Sturmian bounds for HeH₁₀¹¹⁺ as a centred pentagonal prism

Nucleus 1 (charge 2) is at (0,0,0); nuclei 2–6 (charge 1) are at height z = 2.4, 1.7 from the z axis, at azimuths 0°, 72°, …, 288°; nuclei 7–11 (charge 1) are at height z = −2.4, 1.7 from the z axis, at azimuths 0°, 72°, …, 288°. They are held fixed. An electron in ℝ³, at distances r₁, …, r₁₁ from them, has H = −½Δ − 2/r₁ − 1/r₂ − … − 1/r₁₁ in atomic units. We enclose its ground energy E.

Bounds are rounded outwards (lower ones down, upper ones up), and the ratios Mv/v up for E's lower bound and down for its upper one. Gaps and percentages of −E come from the printed bounds.

The point group D₅h makes the sites within {2–11} equivalent. The table gives the distances Rᵢⱼ, the potential of the other charges Zⱼ, and ⟨H⟩ (rounded up) in each nucleus's own 1s orbital. Distances, overlaps and matrices are shown rounded, but used unrounded.
site | to 1 | to 2–11 | Σ Zⱼ/Rᵢⱼ | 1s energy
1 | – | 2.94 (×10) | 3.40 | −5.39
2 | 2.94 | 1.998 (×2), 3.23 (×2), 4.8, 5.20 (×2), 5.79 (×2) | 3.24 | −3.67
Site 1 gives E ≤ −5.39, and merging all 12 units of charge gives E ≥ −72.

In the inner product of −½Δ + k²/2, k/rᵢ = Σₙ Pᵢₙ/n, where Pᵢₙ projects on the n² Sturmians of shell n about site i (hydrogen orbitals, all with exponent k). So H ≥ −k²/2 exactly when K = Σ ZᵢPᵢₙ/n is at most k (Birman–Schwinger). Past shell N, replacing 1/n by 1/(N+1) raises K and gives a lower bound on E, while replacing it by 0 gives an upper bound. As Σₙ Pᵢₙ = 1, either leaves a finite matrix.

For N = 1, K ≤ 6 + ½Σ ZᵢPᵢ₁, and that sum's nonzero eigenvalues are those of Mᵢⱼ = S(Rᵢⱼ)Zⱼ, with the overlap S(R) = (1+kR)e^(−kR). For a positive v, the top one lies between the least and greatest (Mv)ᵢ/vᵢ (Collatz–Wielandt). At k = 7.1, S(1.998) = 1.0×10⁻⁵ and the rest are under 0.0005. With v = 1 the greatest ratio is 2.001. So K ≤ 6 + 2.001/2 ≤ 7.1, and E ≥ −25.205.
For the upper bound, K ≥ Σ ZᵢPᵢ₁. At k = 2, S(1.998) = 0.092, S(2.94) = 0.019, S(3.23) = 0.012, S(4.8) = 0.00072 and the rest are under 0.0005. Here are M, with its columns summed over equivalent sites, and a v:
M | 1 | 2–11 | v | Mv/v
1 | 2 | 0.192 | 21 | 2.009
2 | 0.038 | 1.208 | 1 | 2.014
So K reaches 2.009 ≥ 2, and E ≤ −2.

More shells, with k tuned, give these bounds in interval arithmetic. Only functions invariant under D₅h are needed, as the ground state is positive.
N | functions | tail 12/(N+1) | lower | upper | gap/(−E) | time
1 | 2 | 6 | −24.6 | −2.0 | 420% | 40 ms
2 | 6 | 4 | −14.3 | −2.2 | 225% | 40 ms
3 | 14 | 3 | −10.2 | −2.8 | 137% | 50 ms
4 | 26 | 12/5 | −8.01 | −3.44 | 85% | 50 ms
6 | 69 | 12/7 | −6.09 | −4.61 | 27% | 70 ms
8 | 144 | 4/3 | −5.64 | −5.16 | 8.9% | 0.1 s
12 | 424 | 12/13 | −5.47 | −5.32 | 2.8% | 0.6 s
16 | 937 | 12/17 | −5.431 | −5.369 | 1.2% | 2.4 s
20 | 1753 | 4/7 | −5.419 | −5.385 | 0.63% | 10 s
From N = 12 to 20 the gap falls like N^−2.9. At N = 20 the printed upper bound still doesn't beat site 1's single orbital, −5.39. An uncertified Ritz calculation in 482 Gaussians gives −5.405.

A cut only misprices the weight beyond it. Here, uncertified, are the N = 20 trial state's weights ⟨Pᵢₙ⟩ in percent, the Gaussians' ⟨1/rᵢ⟩ = −∂E/∂Zᵢ, and the same derivative of the N = 2 lower bound.
site | n=1 | 2 | 3 | 4 | 5 | 6 | 7 | 8 | n>8 | ⟨1/rᵢ⟩ | at N=2
1 | 76.4 | 20.5 | 2.6 | 0.4 | 0.1 | <0.1 | <0.1 | <0.1 | <0.1 | 1.99 | 5.33
2 | <0.1 | 0.2 | 1.2 | 5.5 | 15.9 | 26.1 | 21.9 | 9.7 | 19.5 | 0.341 | 1.78
So ⟨−½Δ⟩ ≈ −5.405 + 2×1.99 + 10×0.341 ≈ 2.0. Cutting only some sites from 12 shells to 2 drops the lower bound from −5.465 to −14.23 for {2–11} (163% of −E) and −5.468 for {1} (0.056%).

Multiplying every length by t, at N = 12, with the nuclear repulsion U ≥ 19.58/t:
t | E | gap/(−E) | E + U at least
0.25 | [−15.0824, −15.0728] | 0.064% | 63.2
0.5 | [−8.857, −8.831] | 0.29% | 30.3
0.75 | [−6.581, −6.514] | 1.0% | 19.5
1 | [−5.47, −5.32] | 2.8% | 14.1
1.25 | [−4.83, −4.59] | 5.2% | 10.8
1.5 | [−4.44, −4.08] | 8.8% | 8.61
2 | [−4.03, −3.37] | 20% | 5.76
E rises with t (Lieb–Simon), so each row's lower bound holds out to the next, starting from −72 at t = 0. That keeps E + U above He⁺'s −2 for all t ≤ 2.